5-state Potts model on the square lattice, with J₁, J₂ and J₃

The infinite square lattice consists of the integer points (x, y), with metric R² = x² + y². Each site has one of 5 colours s, and H = Σ J δ(sᵢ, sⱼ), counting each pair once, with couplings labelled by symmetry class.

class | R² | example | pairs per site
1 | 1 | (0,0) to (1,0) | 2
2 | 2 | (0,0) to (1,1) | 2
3 | 4 | (0,0) to (2,0) | 2

Bound the ground-state energy per site, E₀, for (J₁, J₂, J₃) = (−5, 2, 2), (−2, 2, 1) and (−6, 1, 1).

With spatial averages P = ⟨δ(sᵢ, sⱼ)⟩, the energy per site is E = 2J₁P₁ + 2J₂P₂ + 2J₃P₃. An inequality that holds in every state of a small cluster can be averaged over all the cluster's symmetry images. That makes it a linear constraint on these moments in any configuration, periodic or not. Below, a, b, c, … are the values on a cluster's sites, in order, and brackets give the classes of their pairs. Each step adds a constraint that the last optimum violates, and minimizes E again. The steps were picked from a wider search, with the final certificate known.

For (−5, 2, 2), E = −10P₁ + 4P₂ + 4P₃. Term by term, E ≥ −10 at the moments (P₁, P₂, P₃) = (1, 0, 0).
On the straight row a (0,0), b (1,0), c (2,0) [ab, bc in class 1; ac in 3], weights 1, −1, 1 give ⟨Σ N²⟩ = 3 − 4P₁ + 2P₃ ≥ 1, or L₁ = 1 − 2P₁ + P₃ ≥ 0. Here N is the total weight of the sites of one colour, and 5 integers with a given sum have the least Σ N² when as equal as possible. It was −1 at the last optimum; now linear programming gives E ≥ −6 at (1, 0, 1).
On the right triangle a (0,0), b (1,0), c (0,1) [ab, ac in 1; bc in 2], weights −1, 1, 1 give ⟨Σ N²⟩ = 3 − 4P₁ + 2P₂ ≥ 1, or L₂ = 1 − 2P₁ + P₂ ≥ 0. It was −1; now E ≥ −5 at (1/2, 0, 0).
On a (−1,0), b (0,0), c (1,0), d (0,1) [ab, bc, bd in 1; ad, cd in 2; ac in 3], weights 1, −1, 1, 1 give ⟨Σ N²⟩ = 4 − 6P₁ + 4P₂ + 2P₃ ≥ 1+1, or L₃ = 1 − 3P₁ + 2P₂ + P₃ ≥ 0. It was −1/2; now E ≥ −4 at (2/3, 1/3, 1/3).
The certificate is E + 4 = 2L₁ + 2L₃, in which no term is negative. From above, a search of periodic cells suggests colour 1 where 3x + 2y ≡ 0, 1, 3, 10 mod 12; colour 2 for 2, 4, 5, 7; otherwise colour 3 (12-site cell). Per cell 12 of 24, 6 of 24 and 0 of 24 pairs are alike, and the moments are (1/2, 1/4, 0), so E₀ = −4.
Relative to the ordering energy (a uniformly random configuration’s energy minus this one’s), −2/5 + 4 = 18/5, the gap went 167%, 56%, 28%, 0, and dropping one constraint reopens it to 56% (L₁) or 28% (L₃). The simpler choice of colour 1 where y ≡ 0 mod 3; colour 2 for 2; otherwise colour 3 (3-site cell) has moments (1/2, 0, 1/2), so the certificate's nonzero term is L₁ = 1/2, and it lies 2·(1/2) = 1 above the lower bound.

For (−2, 2, 1), E = −4P₁ + 4P₂ + 2P₃. With L₁ to L₃, E ≥ −4/3 at (1/3, 0, 0).
On the centred square a (0,−1), b (−1,0), c (0,0), d (1,0), e (0,1) [ac, bc, cd, ce in 1; ab, ad, be, de in 2; ae, bd in 3], weights 1, 1, −1, 1, 1 give ⟨Σ N²⟩ = 5 − 8P₁ + 8P₂ + 4P₃ ≥ 1+1+1, or L₄ = 1 − 4P₁ + 4P₂ + 2P₃ ≥ 0. It was −1/3; now E ≥ −1 at (1/2, 0, 1/2).
The certificate is E + 1 = L₄. Take colour 1 where y ≡ 0 mod 3; colour 2 for 2; otherwise colour 3 (3-site cell). Per cell 3 of 6, 0 of 6 and 3 of 6 pairs are alike, which matches the optimum, so E₀ = −1.
Relative to the ordering energy, 2/5 + 1 = 7/5, the gap went 24%, 0, and dropping one constraint reopens it to 24% (L₄). The simpler choice of colour 1 where y ≡ 0 mod 2; otherwise colour 2 (2-site cell) has moments (1/2, 0, 1), so the certificate's nonzero term is L₄ = 1, and it lies 1 above the lower bound.

For (−6, 1, 1), E = −12P₁ + 2P₂ + 2P₃. With L₁ to L₄, E ≥ −8 at (1, 1, 1).
The certificate is E + 8 = 2L₁ + 2L₂ + 4(1 − P₁). Take colour 1 everywhere. Per cell 2 of 2, 2 of 2 and 2 of 2 pairs are alike, which matches the optimum, so E₀ = −8.
Relative to the ordering energy, −8/5 + 8 = 32/5, dropping one constraint reopens the gap to 31% (L₁) or 16% (L₂). For general couplings the multipliers are 2J₃ on L₁, 2J₂ on L₂ and −2J₁ − 4J₂ − 4J₃ on (1 − P₁). Varying J₂ alone, the proof holds for 0 ≤ J₂ ≤ 2.

The searches whose results were kept took 0.02 s, with candidate clusters and inequalities already listed.